Exactly solvable pieces for the spin-1/2 Heisenberg model on the frustrated bilayer square lattice, J = (−1/2, 1, 1)

Spins 1/2 sit on the infinite frustrated bilayer square lattice. Its 2D cell has two sites (A1, A2), and A1(1,0) is A1 shifted by (1,0) cells. Each cell's nine bonds form three symmetry classes:
class 1, J₁ = −1/2: A1–A1(1,0), A1–A1(0,1), A2–A2(1,0), A2–A2(0,1) (in a layer, making separate nets)
class 2, J₂ = 1: A1–A2 (rungs, making dimers)
class 3, J₃ = 1: A1–A2(1,0), A1–A2(−1,0), A1–A2(0,1), A1–A2(0,−1) (diagonals between the layers, making separate nets)
H = Σ J Sᵢ·Sⱼ counts each bond once, with ħ = 1. Bound the ground-state energy per site, e.

Decimal bounds are rounded outwards (lower ones down, upper ones up). Gaps and percentages come from the printed numbers.

Let cₖ be the mean of ⟨S·S⟩ over class k. The classes have 2, 1/2 and 2 bonds per site, so e = −c₁ + (1/2)c₂ + 2c₃. An operator inequality on a small piece, averaged over its symmetry copies, constrains c₁, c₂ and c₃ in any state. Minimizing e under such constraints gives a lower bound. A piece's sites are numbered as listed, and a sum of spins shares its letter with its quantum number.

Single bonds allow −3/4 ≤ c₁, c₂, c₃ ≤ 1/4, so e ≥ −17/8, with the optimum c = (1/4, −3/4, −3/4).

Stars.
(a) On the five-arm star {A1, A2, A2(1,0), A2(−1,0), A2(0,1), A2(0,−1)}, K = S₂+…+S₆ and T = S₁+K give S₁·K = (1/2)T(T+1) − (1/2)K(K+1) − 3/8, with minimum −7/4 at (K, T) = (5/2, 2) (next −5/4 at (3/2, 1), then −3/4 at (1/2, 0)). Its bonds 1–2 (class 2) and 1–3, 1–4, 1–5, 1–6 (class 3) give c₂ + 4c₃ ≥ −7/4, which the last optimum's −15/4 violates.
By c₁ ≤ 1/4 and (a), e = (−c₁) + (1/2)(c₂ + 4c₃) ≥ −1/4 − 7/8 = −9/8, now at c = (1/4, −3/4, −1/4).

Simplices.
(b) On the triangle {A1, A2, A2(1,0)}, T = S₁+S₂+S₃ gives S₁·S₂ + S₁·S₃ + S₂·S₃ = (1/2)T(T+1) − 9/8, with minimum −3/4 at T = 1/2 (next 3/4 at 3/2). Its bonds 2–3 (class 1), 1–2 (class 2) and 1–3 (class 3) give c₁ + c₂ + c₃ ≥ −3/4, which the last optimum's −3/4 just meets.
They gain nothing, as c = (1/4, −3/4, −1/4) still satisfies the one inequality kept for these pieces.

Complete multipartite pieces.
(c) On the square {A1, A1(1,0), A2, A2(1,0)} (opposite corners first), K = S₁+S₂, L = S₃+S₄ and T = K+L give K·L = (1/2)T(T+1) − (1/2)L(L+1) − (1/2)K(K+1), with minimum −2 at (K, L, T) = (1, 1, 0) (next −1 at (1, 1, 1)). Its bonds 1–3, 2–4 (class 2) and 1–4, 2–3 (class 3) give 2c₂ + 2c₃ ≥ −2, which the last optimum's −2 just meets.
They gain nothing, as c = (1/4, −3/4, −1/4) still satisfies all 9 inequalities kept for these pieces. The others aren't listed here.

Pieces with weighted inner bonds gain nothing, as c = (1/4, −3/4, −1/4) still satisfies all 91 inequalities kept for these pieces, which aren't listed here.

Trial states give upper bounds.
Put A2 down and A1 up in every cell. Then 0 of 4, 1 of 1 and 4 of 4 bonds are antiparallel, so c = (1/4, −1/4, −1/4) and e ≤ −7/8 = −0.875.
On each antiparallel bond, with i up and j down, now apply exp(−2iθ SˣᵢSʸⱼ), and write s = sin θ, u = cos θ. These gates commute, and a partner of spin S shortens a site's mean spin by u^(2S). Summing 2S over a site's partners gives m = 5. With g = uᵐ⁻¹, a gated bond's ⟨S·S⟩ is multiplied by gᵢgⱼ + s(gᵢ + gⱼ), and any other's by u^(2S) for each partner that its ends don't share:
  c₁ = (1/4)u⁶
  c₂ = −(1/4)u⁸ − (1/2)su⁴
  c₃ = −(1/4)u⁸ − (1/2)su⁴
At s = 0.17, c ≈ (0.2289, −0.3025, −0.3025) and e ≤ −0.9851.

Each row keeps the pieces above it, except in the last column. Gaps run from the exact fractions above to the −0.9851 of the gated state, relative to its magnitude.
pieces added | inequalities kept for these pieces (the strongest for each left side) | e ≥ | gap | e ≥ from these and single bonds
single bonds | 6 | −2.1250 | 116% | −2.1250
stars | 19 | −1.1250 | 14% | −1.1250
simplices | 1 | −1.1250 | 14% | −1.8750
complete multipartite pieces | 9 | −1.1250 | 14% | −1.5000
pieces with weighted inner bonds | 91 | −1.1250 | 14% | −1.1250
The last column also rests on:
  4c₃ ≥ −2, from equal weights on the square {A1, A1(1,1), A2(1,0), A2(0,1)} (opposite corners first)
  c₁ + 2c₂ + 8c₃ ≥ −13/4, from weights 2 (1–2, 1–3, 1–4, 1–5, 1–6) and 1 (5–6) on the 6-site piece {A1, A2(1,0), A2(−1,0), A2(0,1), A2, A2(0,−1)}
  for simplices, e = (3/2)(−c₁) + (3/2)c₃ + (1/2)(c₁ + c₂ + c₃) ≥ −3/8 − 9/8 − 3/8 = −15/8
  for complete multipartite pieces, e = (−c₁) + (1/4)(2c₂ + 2c₃) + (3/8)(4c₃) ≥ −1/4 − 1/2 − 3/4 = −3/2
  for pieces with weighted inner bonds, e = (5/4)(−c₁) + (1/4)(c₁ + 2c₂ + 8c₃) ≥ −5/16 − 13/16 = −9/8
Of the inequalities kept in all rows together, 115 aren't printed above, as no bound in the table needs them.

So −1.1250 ≤ e ≤ −0.9851. The gated state leaves slack 0.0211 in c₁ ≤ 1/4 and 0.2375 in (a). Multiplied by 1 and 1/2, that is 15% and 85% of the gap of 0.1399. With e ≤ −0.9851, single bonds and the lettered inequalities force c₁ ≥ 0.110; −0.500 ≤ c₃ ≤ −0.180.